A lower bound from overlapping impurity models for an acyclic C₁₄H₁₆ non-Kekulé diradical in the Hubbard model

The molecule is C₁₄H₁₆, with the SMILES [CH2]C=C(C=C)C(=CC([CH2])=C)C(=C)C=C. Its 14 carbons, numbered in that order, have one π orbital each, and the 13 bonds are 1–2–3–4–5, 6–7–8–9, 11–12, 13–14, 3–6, 6–11, 8–10 and 11–13. The Hamiltonian is H = −t Σ hᵢⱼ + U Σ nᵢ↑nᵢ↓, where hᵢⱼ = Σσ (c†ᵢσ cⱼσ + h.c.) hops along a bond. Here t = 1 and U = 3, so energies are in units of t.

We bound E₀, the lowest energy of this finite lattice model with 14 π electrons, by writing H as small impurity models plus free electrons.

Bounds are rounded outwards (lower ones down, upper ones up). Gaps and their percentages come from the printed numbers.

The Hückel levels are ±2.271, ±1.732, ±1.664, ±1, ±0.904, ±0.507 and 0 (twice), so 14 free electrons leave an open shell, with two in the two orbitals at 0. The best determinant found, with Sᶻ = 1, gives −7.567 and a matrix-product state of bond dimension 320 gives E₀ ≤ −8.828. The difference, 1.261, serves as the correlation energy.

Let P be the spin-summed density matrix of free electrons at a temperature τ. For τ = 0.5, the best of seven tried for single atoms, the chemical potential is 0.00 and the occupations, each rounded from its full value, are 1.98, 1.94, 1.93, 1.76, 1.72, 1.47, 1.00 (×2), 0.53, 0.28, 0.24, 0.07, 0.06 and 0.02. In P, atom i is tied to just one other orbital, its bath fᵢ ∝ Σ Pᵢⱼcⱼ over j ≠ i. Since 3n↑n↓ = 1.5(n − 1)² + 1.5(n − 1), we take from H, for each atom, the two-orbital piece 1.5(nᵢ − 1)² − vΣσ(c†ᵢσfᵢσ + h.c.), with fᵢ normalized. What remains has no interaction, and the lowest energies of all the parts add up to a lower bound, although the fᵢ overlap. A piece's lowest energy is 0.75 − √(0.5625 + 4v²). Below, fᵢ is row i of 100P, rounded and without its smallest entries, for the first of the equivalent atoms; v is tuned; and the slack is the piece's mean in the symmetry-averaged trial state less its bound.

atoms | fᵢ ∝ | v | energy ≥ | slack
1, 5 | 67c₂ − 9c₄ − 9c₆ | 0.36 | −0.2897 | 0.066
2, 4 | 67c₁ + 49c₃ − 9c₅ − 7c₇ − 5c₁₁ | 0.66 | −0.7682 | 0.071
3 | 49c₂ + 49c₄ + 45c₆ − 7c₁₂ − 6c₈ − 5c₁₃ | 0.54 | −0.5649 | 0.171
6 | 54c₇ + 45c₃ + 43c₁₁ − 9c₁ − 9c₅ − 9c₉ − 9c₁₀ − 8c₁₄ | 0.58 | −0.6314 | 0.114
7 | 54c₆ + 47c₈ − 9c₁₂ − 7c₂ − 7c₄ − 7c₁₃ | 0.42 | −0.3761 | 0.138
8 | 56c₉ + 56c₁₀ + 47c₇ − 6c₃ − 5c₁₁ | 0.97 | −1.3300 | 0.121
9, 10 | 56c₈ − 9c₆ | 0.26 | −0.1627 | 0.104
11 | 59c₁₂ + 47c₁₃ + 43c₆ − 5c₂ − 5c₄ − 5c₈ | 0.71 | −0.8559 | 0.110
12 | 59c₁₁ − 12c₁₄ − 9c₇ − 7c₃ | 0.27 | −0.1742 | 0.075
13 | 67c₁₄ + 47c₁₁ − 7c₇ − 5c₃ | 0.6 | −0.6651 | 0.063
14 | 67c₁₃ − 12c₁₂ − 8c₆ | 0.39 | −0.3321 | 0.033

The 14 pieces add up to at least −7.3709. H's one-body matrix less theirs has eigenvalues e = ±0.912, ±0.357, ±0.274, ±0.004, ±0.002, ±0.001 and 0 (twice), and the remainder is Σ e(n − 1) over those orbitals. With 14 electrons Σ e(n − 1) is at least −3.101, so E₀ ≥ −3.101 − 7.3709 = −10.4719. The 14 pieces' slacks add up to 1.307, which is 80% of the 1.6439 between this and the upper bound.

With P unrounded, τ sets how far the baths reach. A piece can also be a bond with its baths (orthogonalized to it and each other), any one-body terms and tuned shares of U. Each bound is found and verified in about 0.2 s for atoms and 0.8 s for bonds, and gaps are shares of the correlation energy.

τ | neighbours' share of Σ Pᵢⱼ², i ≠ j | E₀ ≥ from 14 atoms | gap | E₀ ≥ from 13 bonds | gap
0.1 | 90% | −11.016 | 174% | −9.559 | 58%
0.2 | 92% | −10.832 | 159% | −9.541 | 57%
0.3 | 94% | −10.643 | 144% | −9.498 | 53%
0.5 | 97% | −10.488 | 132% | −9.390 | 45%
0.7 | 99% | −10.491 | 132% | −9.323 | 39%
1 | 99% | −10.573 | 138% | −9.294 | 37%
2 | 99.9% | −10.747 | 152% | −9.386 | 44%

At τ = 1, the 16 connected triples with their baths (up to six orbitals, 30 s) give E₀ ≥ −9.097, a gap of 21%. Without baths, the bounds and gaps are −16.156 (581%) for atoms, −13.139 (342%) for bonds, −10.803 (157%) for triples and −9.610 (62%) for connected sets of four. At best, −9.097 ≤ E₀ ≤ −8.828. At other U, the best of those temperatures give:

U | best determinant | E₀ ≤ | τ | E₀ ≥ from atoms | gap | τ | E₀ ≥ from bonds | gap
0.5 | −14.514 | −14.580 | 0.1 | −14.905 | 492% | 0.1 | −14.668 | 133%
1 | −12.893 | −13.152 | 0.2 | −13.806 | 253% | 0.1 | −13.354 | 78%
2 | −9.851 | −10.725 | 0.3 | −11.988 | 145% | 0.7 | −11.096 | 42%
4 | −6.015 | −7.376 | 1 | −9.238 | 137% | 1 | −7.893 | 38%
8 | −3.187 | −4.232 | 2 | −5.887 | 158% | 2 | −4.657 | 41%